The one-dimensional soft-Coulomb model of [H–Li–H–H]²⁺

Four electrons on a continuous line repel by w(r) = 1/√(r² + 1), in atomic units. Fixed nuclei of charges 1, 3, 1 and 1 at x = −5.25, −1.25, 1.25 and 5.25 attract each with v(x) = −1/√((x + 5.25)² + 1) − 3/√((x + 1.25)² + 1) − 1/√((x − 1.25)² + 1) − 1/√((x − 5.25)² + 1). E is the lowest triplet, and E′ the second triplet. Nuclear repulsion is not included.

Bounds, including those on v and orbital energies, are rounded outwards (lower ones down, upper ones up). Gaps come from the printed numbers.

Cutting the line at ±13 with Neumann conditions can only lower E, and v ≥ −0.508 outside. With one, two, three or four electrons out there, their repulsion dropped and the rest bounded as below, the energy is at least −6.912 − 0.508 = −7.420, −5.528 − 2 × 0.508 = −6.544, −3.142 − 3 × 0.508 = −4.666 or −4 × 0.508 = −2.032. So a lower bound for |x| < 13 holds on the whole line, up to −7.420.

At the nuclei, v(−5.25) = −1 − 3/√17 − 1/√43.25 − 1/√111.25 = −1.974, v(−1.25) = −1/√17 − 3 − 1/√7.25 − 1/√43.25 = −3.766, v(1.25) = −1/√43.25 − 3/√7.25 − 1 − 1/√17 = −2.509 and v(5.25) = −1/√111.25 − 3/√43.25 − 1/√17 − 1 = −1.794. Inside the cuts, orbitals 1 to 7 have energies of at least −3.142, −2.322, −1.908, −1.659, −1.503, −1.272, −1.023. Dropping w gives E ≥ −2 × 3.142 − 2.322 − 1.908 = −10.514.

A preliminary trial state gives E ≤ −7.91. Bazley's inequality w ≥ P[P(w + c)⁻¹P]⁻¹P − c holds for any projection P and shift c > 0. If P keeps the orbital products with energy under the cutoff −7.91 + 6c, all others stay at or above −7.91, and a finite matrix gives the bound. Projected singly, the pairs in the orbitals (1,1,2,3), even or odd under exchange, would trade means for harmonic means:
pair | number | ⟨w⟩ | 1/⟨1/(w + 0.02)⟩ − 0.02
(1,1) even | 1 | 0.779 | 0.721
(1,2) odd | 1.5 | 0.574 − 0.085 ≈ 0.489 | 0.438
(1,2) even | 0.5 | 0.574 + 0.085 ≈ 0.659 | 0.567
(1,3) odd | 1.5 | 0.438 − 0.028 ≈ 0.410 | 0.357
(1,3) even | 0.5 | 0.438 + 0.028 ≈ 0.466 | 0.370
(2,3) odd | 1 | 0.449 − 0.114 ≈ 0.335 | 0.271
First order is about −10.514 + 0.779 + 1.5 × 0.489 + 0.5 × 0.659 + 1.5 × 0.410 + 0.5 × 0.466 + 0.335 ≈ −7.489. The cutoff −7.79 keeps 147 triplets and gives −7.938. The best trial state's main configurations in the first eight orbitals have these uncertified weights.
orbitals | energy | in that matrix's lowest state | in the best trial state
(1,1,2,3) | −2 × 3.142 − 2.322 − 1.908 = −10.514 | 0.3151 | 0.3109
(1,1,2,5) | −2 × 3.142 − 2.322 − 1.503 = −10.109 | 0.2712 | 0.2674
(1,1,3,4) | −2 × 3.142 − 1.908 − 1.659 = −9.851 | 0.2372 | 0.2376
(1,1,4,5) | −2 × 3.142 − 1.659 − 1.503 = −9.446 | 0.1225 | 0.1256
(1,1,2,4) | −2 × 3.142 − 2.322 − 1.659 = −10.265 | 0.0142 | 0.0146
(1,2,3,5) | −3.142 − 2.322 − 1.908 − 1.503 = −8.875 | 0.0100 | 0.0116
(1,1,2,7) | −2 × 3.142 − 2.322 − 1.023 = −9.629 | 0.0072 | 0.0068
all others | – | 0.0226 | 0.0255

Rayleigh–Ritz with walls at ±13 gives upper bounds, and gaps are relative to w's effect, 2.60.
c | cutoff | Neumann states | lower | upper | gap | time
0.02 | −7.79 | 147 | −7.938 | −7.915 | 0.88% | 90 ms
0.15 | −7.01 | 360 | −7.9271 | −7.9173 | 0.38% | 0.15 s
0.3 | −6.11 | 914 | −7.9226 | −7.9184 | 0.16% | 0.49 s
So −7.9226 ≤ E ≤ −7.9184. The trial state has ⟨Σw⟩ ≈ 2.13 and largest natural occupations 1.988, 0.994, 0.992, 0.013, with 0.81, 1.97, 0.80 and 0.42 electrons nearest to x = −5.25, −1.25, 1.25 and 5.25.

The same method encloses the other state.
state | bound without w (inside the cuts) | main orbitals and weight | lower | upper | minus E
second triplet | −10.265 | (1,1,2,4), 42% | −7.8267 | −7.8222 | [0.0917, 0.1004]

Moving the four nuclei gives:
spacings | nuclear repulsion | that plus E | E′ − E
3, 1.5, 3 | 3w(1.5) + 4w(3) + 4w(4.5) + w(7.5) = 3.9289 | [−4.9967, −4.9922] | [0.2322, 0.2449]
3.5, 2, 3.5 | 3w(2) + 4w(3.5) + 4w(5.5) + w(9) = 3.2665 | [−5.1060, −5.0988] | [0.1453, 0.1603]
4, 2.5, 4 | 3w(2.5) + 4w(4) + 4w(6.5) + w(10.5) = 2.78735 | [−5.1353, −5.1310] | [0.0917, 0.1004]
4.5, 3, 4.5 | 3w(3) + 4w(4.5) + 4w(7.5) + w(12) = 2.4281 | [−5.1499, −5.1425] | [0.0642, 0.0792]
5.5, 4, 5.5 | 3w(4) + 4w(5.5) + 4w(9.5) + w(15) = 1.9284 | [−5.168, −5.157] | [0.055, 0.078]
The total falls at each step outwards.